Quantum free energy of scalar vibrations on a two-dimensional net with coordination 2, 3, 4 and 5 at T = 1/10

The infinite net has sites A, B, C and D in each cell (r₁,r₂). The bonds are A–B, A–C(−1,0), B–B(0,1), B–D, B–D(0,−1), C–D, C–D(0,−1) and their translates, where a bare letter means cell 0. Each site has one displacement u, with mass 1. Bonds have energy ½κ(u − u′)², with κ = 1 on every bond. With ħ and Boltzmann's constant 1, bound W, the excess of the quantum over the classical free energy per mode.

Bounds are rounded outwards (lower ones down, upper ones up), and the gaps between them come from the printed numbers. The factor by which the site weights grow is rounded up to a multiple of 1/2.

W is the mean of g = T ln(sinh y/y), y = 5√x, over the eigenvalues x = ω² of D, the matrix of force constants. As a sum of T ln(1 + x/ν²) over Matsubara frequencies ν, g(x) has derivatives of alternating sign. The absolute entries of D map the site weights (1, 3, 1, 2) to (6, 26, 8, 16), at most 9 times as much, so x ≤ 9.

Summing the squares in a row of Dᵏ gives the diagonal of D²ᵏ.
At A, D²: 2² + 2×1² = 6; D⁴: 7² + 6² + 5² + 6×1² = 116; D⁶: 45² + 24² + 23² + 2×11² + 2×10² + 2×9² + 2×2² + 12×1² = 3754; D⁸: 291² + 116² + 111² + 2×93² + 2×77² + 2×63² + 2×26² + 2×15² + 2×13² + 6×12² + 2×11² + 4×2² + 14×1² = 150828.
At B, D²: 5² + 5×1² = 30; D⁴: 30² + 2×9² + 2×8² + 7² + 2² + 9×1² = 1252; D⁶: 191² + 2×70² + 2×56² + 45² + 22² + 2×13² + 4×11² + 3×10² + 2² + 14×1² = 56202; D⁸: 1252² + 2×520² + 2×377² + 291² + 180² + 2×127² + 2×93² + 2×92² + 77² + 2×76² + 26² + 2×17² + 4×15² + 6×13² + 2×12² + 2×2² + 18×1² = 2597090.
At C, D²: 3² + 3×1² = 12; D⁴: 12² + 2×7² + 5² + 2² + 5×1² = 276; D⁶: 55² + 2×44² + 23² + 22² + 5×10² + 3×2² + 10×1² = 8432; D⁸: 276² + 2×273² + 180² + 111² + 3×77² + 2×76² + 2×27² + 26² + 6×13² + 2×12² + 2×11² + 4×2² + 14×1² = 303002.
At D, D²: 4² + 4×1² = 20; D⁴: 20² + 2×8² + 2×7² + 2×2² + 6×1² = 640; D⁶: 110² + 2×56² + 2×44² + 2×22² + 2×11² + 2×10² + 2×9² + 2×2² + 10×1² = 23834; D⁸: 640² + 2×377² + 2×273² + 2×179² + 2×92² + 2×77² + 2×63² + 2×27² + 2×15² + 6×13² + 2×12² + 4×2² + 16×1² = 946964.

For k = 0, 1, …, the moments mₖ = ⟨xᵏ⟩ begin 1, 7/2, 17, 95, 571, 3581, 46111/2, 150955. The means of (9 − x)xᵏ begin 11/2, 29/2, 58, 284, 1558, 18347/2.

A Gauss, Radau or Lobatto rule replaces the spectrum by a few weighted nodes with the same moments up to order K, fixing none, one or both ends of x's range as nodes. The others are the roots of a polynomial that is orthogonal under the weight which vanishes at those ends. The rule integrates a Hermite interpolant of g, whose remainder has one sign, so rules with a node at 0 give lower bounds and the others upper bounds.
K = 1: Lobatto gives (11/18) g(0) + (7/18) g(9), so W ≥ 0.451.
   Gauss gives g(7/2), so W ≤ 0.643.
K = 2: Radau gives (19/68) g(0) + (49/68) g(34/7), so W ≥ 0.571.
   Radau gives (121/140) g(29/11) + (19/140) g(9) ≈ 0.4608 + 0.1574, so W ≤ 0.619.
K = 3: Lobatto gives (5/24) g(0) + (29/40) g(4) + (1/15) g(9) ≈ 0 + 0.508 + 0.077, so W ≥ 0.585.
   Gauss, from the roots of 19x² − 142x + 174, gives 0.5540 g((71 − √1735)/19) + 0.4460 g((71 + √1735)/19) ≈ 0.205 + 0.401, so W ≤ 0.606.
K = 4: Radau, from the roots of 87x² − 767x + 1364, gives (317/2728) g(0) + 0.54406 g(2.4709) + 0.33974 g(6.3452) ≈ 0 + 0.2777 + 0.3183, so W ≥ 0.5960.
   Radau, from the roots of 435x² − 2884x + 3016, gives 0.4776 g(1.301) + 0.49666 g(5.3288) + 0.025783 g(9) ≈ 0.15612 + 0.41734 + 0.02991, so W ≤ 0.6034.
K = 5: Lobatto, from the roots of 754x² − 6119x + 9708, gives 0.09615 g(0) + 0.50516 g(2.1631) + 0.3875 g(5.952) + 0.01121 g(9) ≈ 0 + 0.23568 + 0.34890 + 0.01300, so W ≥ 0.5975.
   Gauss, from the roots of x³ − 11x² + 32x − 20, gives 0.3131 g(0.8587) + 0.4244 g(3.515) + 0.2625 g(6.626) ≈ 0.0754 + 0.2734 + 0.2526, so W ≤ 0.6014.
K = 6: Radau, from the roots of 6340x³ − 76091x² + 258871x − 226372, gives 0.05111 g(0) + 0.3468 g(1.350) + 0.3643 g(3.943) + 0.2378 g(6.709) ≈ 0 + 0.1164 + 0.2528 + 0.2306, so W ≥ 0.5998.
   Radau, from the roots of 67204x³ − 707489x² + 1939996x − 1123912, gives 0.2872 g(0.7897) + 0.420697 g(3.27867) + 0.28919 g(6.4591) + 0.002885 g(9) ≈ 0.06487 + 0.25903 + 0.27392 + 0.00335, so W ≤ 0.6012.

Gaps are relative to the last row's midpoint, W ≈ 0.601, and some odd K are skipped.
K | W ≥ | W ≤ | gap/W
6 | 0.5998 | 0.6012 | 0.23%
7 | 0.60007 | 0.60085 | 0.13%
8 | 0.60033 | 0.60076 | 0.072%
10 | 0.60049 | 0.60063 | 0.023%
12 | 0.600545 | 0.600580 | 0.0058%
14 | 0.600556 | 0.600569 | 0.0022%
16 | 0.6005607 | 0.6005651 | 0.00073%
18 | 0.6005621 | 0.6005635 | 0.00023%
20 | 0.60056254 | 0.60056301 | 7.8×10⁻⁵%
These rules and 20 exact moments took 0.2 s. The Wigner–Kirkwood series begins 35/24 − 425/72 + 59375/1134 − 1784375/3024 ≈ −542.2, with growing terms. Over a range of T, K = 8 gives:
T | W ≥ | W ≤
2/5 | 0.303065 | 0.303066
1/5 | 0.459887 | 0.459909
1/10 | 0.60033 | 0.60076
1/20 | 0.7039 | 0.7054
1/40 | 0.7724 | 0.7750

The derivatives of √x and ln x alternate too, so the K = 20 rules put the zero-point energy per mode at 0.87791 ≤ ⟨ω⟩/2 ≤ 0.87829. For the classical free energy T⟨ln(ω/T)⟩ they give only the upper bound 0.2776, since the lower rule has a node at ω = 0.